Three-index conditions on a few orbitals: chlorine azide (ClNNN), (10e, 8o)

The model geometry is planar Cs, with these bond lengths in Å: N1–Cl 1.71; N1–N2 1.23; N2–N3 1.13. Angles: N1–N2–N3 180°, Cl–N1–N2 116°. H is the Coulomb Hamiltonian of 10 electrons in the 8 natural orbitals of a ¹A′ CASSCF/cc-pVDZ solution, with 14 inner orbitals (12 a′, 2 a″) kept full. This finite model is defined by its integrals in double precision, and its lower bounds say nothing about the continuum.

Orbitals (Cs labels; main atomic weights):
1 (a′): on N3; N3 2s 56%, N3 2p 32%
2 (a″): π(N–N); N2 2p 54%, N1 2p 37%
3 (a′): σ(N1–Cl); N1 2p 40%, Cl 3p 35%
4 (a″): mixed π; N3 2p 56%, N1 2p 37%
5 (a′): mixed; N3 2p 43%, N2 2p 36%
6 (a″): π*(N–N); N2 2p 40%, N3 2p 35%
7 (a′): in-plane π*(N2–N3); N3 2p 53%, N2 2p 36%
8 (a′): σ*(N1–Cl); Cl 3p 40%, N1 2p 40%

The determinant Φ with occupations |22222000⟩ lies at −622.7186 hartree. E is H's lowest singlet eigenvalue, in millihartree (mEh) from there, and −E will be called the correlation energy. On which orbitals must T1 and T2′ be imposed to mend the DQG lower bound?

Energy bounds are rounded outwards (lower ones down, upper ones up). The gaps and percentages that follow come from the printed numbers.

⟨H⟩ is linear in the one- and two-electron density matrices (the moments), so its minimum under conditions that every state obeys is a lower bound, here certified in interval arithmetic. The minimizing moments are called the optimum. With annihilators a, occupations n = a†a and their total N, ⟨B†B⟩ ≥ 0 for any linear combination B of monomials aa (D), a†a† (Q) or a†a (G). For aaa (T1) or a†aa (T2), the three-electron terms cancel in ⟨B†B + BB†⟩ ≥ 0. T2′ is ⟨B†B + CC†⟩ ≥ 0, where C is of type a†aa and B adds single annihilators to it. The moments are spin-invariant, and obey the sum rules ⟨X(N − 10)⟩ = ⟨XS_z⟩ = 0 for X = 1 or a†a.

Full CI (606 ¹A′ functions) gives a state Ψ with the leading weights |22222000⟩ 0.901, |22202200⟩ 0.019, |22211110⟩ 0.018, |22220020⟩ 0.017, |22022002⟩ 0.0083, |20222200⟩ 0.0047 and occupations 1.992, 1.981, 1.960, 1.932, 1.928, 0.088, 0.077, 0.042. Ψ proves E ≤ −133.749 and is numerically exact, so a lower bound's gap to that is its own slack. DQG gives E ≥ −152.78 in 0.5 s, a gap of 19.031 mEh, or 14% of the correlation energy.

Restricted to k orbitals, T1 and T2′ are matrices with one row for each operator, or k(2k² − k + 1) spin-adapted rows. The DQG optimum, with (uncertified) occupations 1.990, 1.965, 1.954, 1.913, 1.916, 0.102, 0.103, 0.057, violates them by over 10⁻⁵ on 8 of the 28 pairs, 47 of the 56 triples and 70 of the 70 quadruples of orbitals. An eigenvalue is the least value of a condition's mean square over B with coefficients of norm 1. Each line below adds the conditions on one of the most violated sets to DQG, or on all sets of a size at once, as separate matrices.
orbitals | rows | lowest eigenvalue | E ≥ | DQG gap closed
{5,6} | 14 | −0.0036 | −152.75 | 0.2%
{4,8} | 14 | −0.0035 | −152.76 | 0.1%
{2,4,8} | 48 | −0.0067 | −152.66 | 0.6%
{3,5,6} | 48 | −0.0062 | −152.57 | 1.1%
{2,4,6} | 48 | −0.0056 | −151.99 | 4.2%
{3,5,7,8} | 116 | −0.012 | −150.83 | 10%
{2,4,6,8} | 116 | −0.0099 | −151.70 | 5.7%
{3,5,6,8} | 116 | −0.0087 | −152.20 | 3.0%
{2,4,7,8} | 116 | −0.0078 | −152.44 | 1.8%
all pairs | 392 | – | −152.65 | 0.7%
all triples | 2688 | – | −151.33 | 7.6%
all quadruples | 8120 | – | −148.61 | 22%

Now grow the best of those quadruples, 3 [σ(N1–Cl)], 5 [mixed], 7 [in-plane π*(N2–N3)] and 8 [σ*(N1–Cl)], by adding each time the orbital that exposes the lowest eigenvalue. The DQG optimum violates T1 on the set. Take B₁ = a₇↑a₅↑a₃↑ and B₂ = a₈↑a₅↑a₃↑ (braces are anticommutators).
rounded mean of | Ψ | DQG
{B₁†, B₁} = n₃↑n₅↑n₇↑ + (1−n₃↑)(1−n₅↑)(1−n₇↑) = 1 − n₃↑ − n₅↑ − n₇↑ + n₃↑n₅↑ + n₃↑n₇↑ + n₅↑n₇↑ | 0.0036 | 0.0053
{B₂†, B₂} = n₃↑n₅↑n₈↑ + (1−n₃↑)(1−n₅↑)(1−n₈↑) | 0.0007 | −0.0006
{B₁†, B₂} = [n₃↑n₅↑ − (1−n₃↑)(1−n₅↑)]a†₇↑a₈↑ = −(1 − n₃↑ − n₅↑)a†₇↑a₈↑ | −0.0003 | 0.0035
The last column's −0.0006 for B₂ is already impossible, and the cross term makes it worse. For B = B₁ − 2B₂, ⟨B†B + BB†⟩ = 0.0053 − 4×0.0006 − 4×0.0035 = −0.0111, against 0.0076 in Ψ.
The DQG optimum violates T2′ on the set. Take B₁ = a†₃↓a₈↑a₇↑, B₂ = a†₈↓a₈↑a₃↑ and B₃ = a†₇↓a₈↑a₃↑.
rounded mean of | Ψ | DQG
{B₁†, B₁} = (1−n₃↓)n₇↑n₈↑ + n₃↓(1−n₇↑)(1−n₈↑) = n₃↓ − n₃↓n₇↑ − n₃↓n₈↑ + n₇↑n₈↑ | 0.9381 | 0.9435
{B₂†, B₂} = n₃↑n₈↑(1−n₈↓) + (1−n₃↑)(1−n₈↑)n₈↓ | 0.0036 | 0.0026
{B₃†, B₃} = n₃↑(1−n₇↓)n₈↑ + (1−n₃↑)n₇↓(1−n₈↑) | 0.0061 | 0.0019
{B₁†, B₂} = −[n₈↑ + (1−n₈↑)]a†₇↑a†₈↓a₃↓a₃↑ = −a†₇↑a†₈↓a₃↓a₃↑ | 0.0215 | 0.0151
{B₁†, B₃} = −[n₈↑ + (1−n₈↑)]a†₇↑a†₇↓a₃↓a₃↑ = −a†₇↑a†₇↓a₃↓a₃↑ | 0.0269 | 0.0423
{B₂†, B₃} = −[n₃↑n₈↑ − (1−n₃↑)(1−n₈↑)]a†₇↓a₈↓ = (1 − n₃↑ − n₈↑)a†₇↓a₈↓ | −0.0018 | −0.0027
For B = B₁ − 8B₂ − 11B₃, the last column gives ⟨B†B + BB†⟩ = 0.9435 + 64×0.0026 + 121×0.0019 − 16×0.0151 − 22×0.0423 − 176×0.0027 = −0.3076, against 0.6540 in Ψ. With 116 rows on {3,5,7,8} (0.6 s), E ≥ −150.83: 10% of the DQG gap is closed.

Adding orbital 1, 2, 4 or 6 would expose an eigenvalue of −0.0031, −0.0079, −0.0056 or −0.011, so 6 [π*(N–N)] is next. The previous optimum violates T1 on the enlarged set. Take B₁ = a₇↑a₆↓a₃↑, B₂ = a₇↑a₆↑a₃↓, B₃ = a₇↑a₆↑a₅↓ and B₄ = a₇↑a₆↓a₅↑.
rounded mean of | Ψ | optimum
{B₁†, B₁} = n₃↑n₆↓n₇↑ + (1−n₃↑)(1−n₆↓)(1−n₇↑) = 1 − n₃↑ − n₆↓ − n₇↑ + n₃↑n₆↓ + n₃↑n₇↑ + n₆↓n₇↑ | 0.02158 | 0.01753
{B₂†, B₂} = n₃↓n₆↑n₇↑ + (1−n₃↓)(1−n₆↑)(1−n₇↑) | 0.01977 | 0.01560
{B₃†, B₃} = n₅↓n₆↑n₇↑ + (1−n₅↓)(1−n₆↑)(1−n₇↑) | 0.01191 | 0.01124
{B₄†, B₄} = n₅↑n₆↓n₇↑ + (1−n₅↑)(1−n₆↓)(1−n₇↑) | 0.00667 | 0.00729
{B₁†, B₂} = [n₇↑ + (1−n₇↑)]a†₃↑a†₆↓a₆↑a₃↓ = a†₃↑a†₆↓a₆↑a₃↓ | 0.00095 | 0.00324
{B₁†, B₃} = [n₇↑ + (1−n₇↑)]a†₃↑a†₆↓a₆↑a₅↓ = a†₃↑a†₆↓a₆↑a₅↓ | −0.00065 | −0.00038
{B₁†, B₄} = [n₆↓n₇↑ − (1−n₆↓)(1−n₇↑)]a†₃↑a₅↑ = −(1 − n₆↓ − n₇↑)a†₃↑a₅↑ | 0.00849 | 0.00640
{B₂†, B₃} = [n₆↑n₇↑ − (1−n₆↑)(1−n₇↑)]a†₃↓a₅↓ = −(1 − n₆↑ − n₇↑)a†₃↓a₅↓ | 0.00577 | 0.00426
{B₂†, B₄} = [n₇↑ + (1−n₇↑)]a†₃↓a†₆↑a₆↓a₅↑ = a†₃↓a†₆↑a₆↓a₅↑ | −0.00065 | −0.00038
{B₃†, B₄} = [n₇↑ + (1−n₇↑)]a†₅↓a†₆↑a₆↓a₅↑ = a†₅↓a†₆↑a₆↓a₅↑ | 0.00271 | 0.00704
For B = B₁ − B₂ + 2B₃ − 3B₄, the last column gives ⟨B†B + BB†⟩ = 0.01753 + 0.01560 + 4×0.01124 + 9×0.00729 − 2×0.00324 − 4×0.00038 − 6×0.00640 − 4×0.00426 − 6×0.00038 − 12×0.00704 = −0.00650, against 0.03408 in Ψ.
The previous optimum violates T2′ on the enlarged set. Take B₁ = a†₆↓a₈↑a₅↓ and B₂ = a†₆↓a₈↑a₃↓.
rounded mean of | Ψ | optimum
{B₁†, B₁} = n₅↓(1−n₆↓)n₈↑ + (1−n₅↓)n₆↓(1−n₈↑) = n₆↓ − n₅↓n₆↓ + n₅↓n₈↑ − n₆↓n₈↑ | 0.0198 | 0.0079
{B₂†, B₂} = n₃↓(1−n₆↓)n₈↑ + (1−n₃↓)n₆↓(1−n₈↑) | 0.0068 | −0.0008
{B₁†, B₂} = [(1−n₆↓)n₈↑ − n₆↓(1−n₈↑)]a†₅↓a₃↓ = −(n₆↓ − n₈↑)a†₅↓a₃↓ | −0.0072 | −0.0059
The last column's −0.0008 for B₂ is already impossible, and the cross term makes it worse. For B = B₁ + B₂, ⟨B†B + BB†⟩ = 0.0079 − 0.0008 − 2×0.0059 = −0.0047, against 0.0122 in Ψ. With 230 rows on {3,5,6,7,8} (1.0 s), E ≥ −149.97: 15% of the DQG gap is closed.

Adding orbital 1, 2 or 4 would expose an eigenvalue of −0.0031, −0.0058 or −0.010, so 4 [mixed π] is next. The previous optimum violates T1 on the enlarged set. Take B₁ = a₈↑a₆↑a₄↑ and B₂ = a₈↑a₇↑a₃↑.
rounded mean of | Ψ | optimum
{B₁†, B₁} = n₄↑n₆↑n₈↑ + (1−n₄↑)(1−n₆↑)(1−n₈↑) = 1 − n₄↑ − n₆↑ − n₈↑ + n₄↑n₆↑ + n₄↑n₈↑ + n₆↑n₈↑ | 0.00137 | 0.00277
{B₂†, B₂} = n₃↑n₇↑n₈↑ + (1−n₃↑)(1−n₇↑)(1−n₈↑) | 0.00035 | 0.00016
{B₁†, B₂} = [n₈↑ + (1−n₈↑)]a†₄↑a†₆↑a₇↑a₃↑ = a†₄↑a†₆↑a₇↑a₃↑ | 0.00031 | −0.00103
In the last column the cross term's size exceeds the Cauchy–Schwarz limit √(0.00277×0.00016) = 0.00067. For B = B₁ + 2B₂, ⟨B†B + BB†⟩ = 0.00277 + 4×0.00016 − 4×0.00103 = −0.00071, against 0.00401 in Ψ.
The previous optimum violates T2′ on the enlarged set. Take B₁ = a†₄↓a₇↑a₄↑ and B₂ = a†₅↓a₆↑a₄↑.
rounded mean of | Ψ | optimum
{B₁†, B₁} = n₄↑(1−n₄↓)n₇↑ + (1−n₄↑)n₄↓(1−n₇↑) = n₄↓ − n₄↑n₄↓ + n₄↑n₇↑ − n₄↓n₇↑ | 0.0145 | 0.0158
{B₂†, B₂} = n₄↑(1−n₅↓)n₆↑ + (1−n₄↑)n₅↓(1−n₆↑) | 0.0021 | 0.0000
{B₁†, B₂} = −[n₄↑ + (1−n₄↑)]a†₅↓a†₇↑a₆↑a₄↓ = −a†₅↓a†₇↑a₆↑a₄↓ | 0.0021 | 0.0040
In the last column B₂ has a mean square of about zero, which by Cauchy–Schwarz leaves no room for such a cross term. For B = B₁ − 3B₂, ⟨B†B + BB†⟩ = 0.0158 + 9×0.0000 − 6×0.0040 = −0.0082, against 0.0208 in Ψ. With 402 rows on {3,4,5,6,7,8} (1.2 s), E ≥ −147.62: 27% of the DQG gap is closed.

Adding orbital 1 or 2 would expose an eigenvalue of −0.0049 or −0.015, so 2 [π(N–N)] is next. With 644 rows on {2,3,4,5,6,7,8} (4.4 s), E ≥ −139.84: 68% of the DQG gap is closed.

Orbital 1 [on N3] comes last. With 968 rows on {1,2,3,4,5,6,7,8} (11 s), E ≥ −135.162: 93% of the DQG gap is closed, and 1.413 mEh (1.1% of the correlation energy) is left.

Leaving one orbital out loses part of the full gain, from DQG to T1 and T2′ on all orbitals:
orbital | occupation in Ψ | E ≥ | share of the full gain lost
1 [on N3] | 1.992 | −139.84 | 27%
2 [π(N–N)] | 1.981 | −146.20 | 63%
3 [σ(N1–Cl)] | 1.960 | −146.80 | 66%
4 [mixed π] | 1.932 | −146.58 | 65%
5 [mixed] | 1.928 | −146.26 | 63%
6 [π*(N–N)] | 0.088 | −146.75 | 66%
7 [in-plane π*(N2–N3)] | 0.077 | −146.34 | 63%
8 [σ*(N1–Cl)] | 0.042 | −145.33 | 58%

So 7 of the 8 orbitals, with 67% of the rows, bring 73% of what all 8 gain.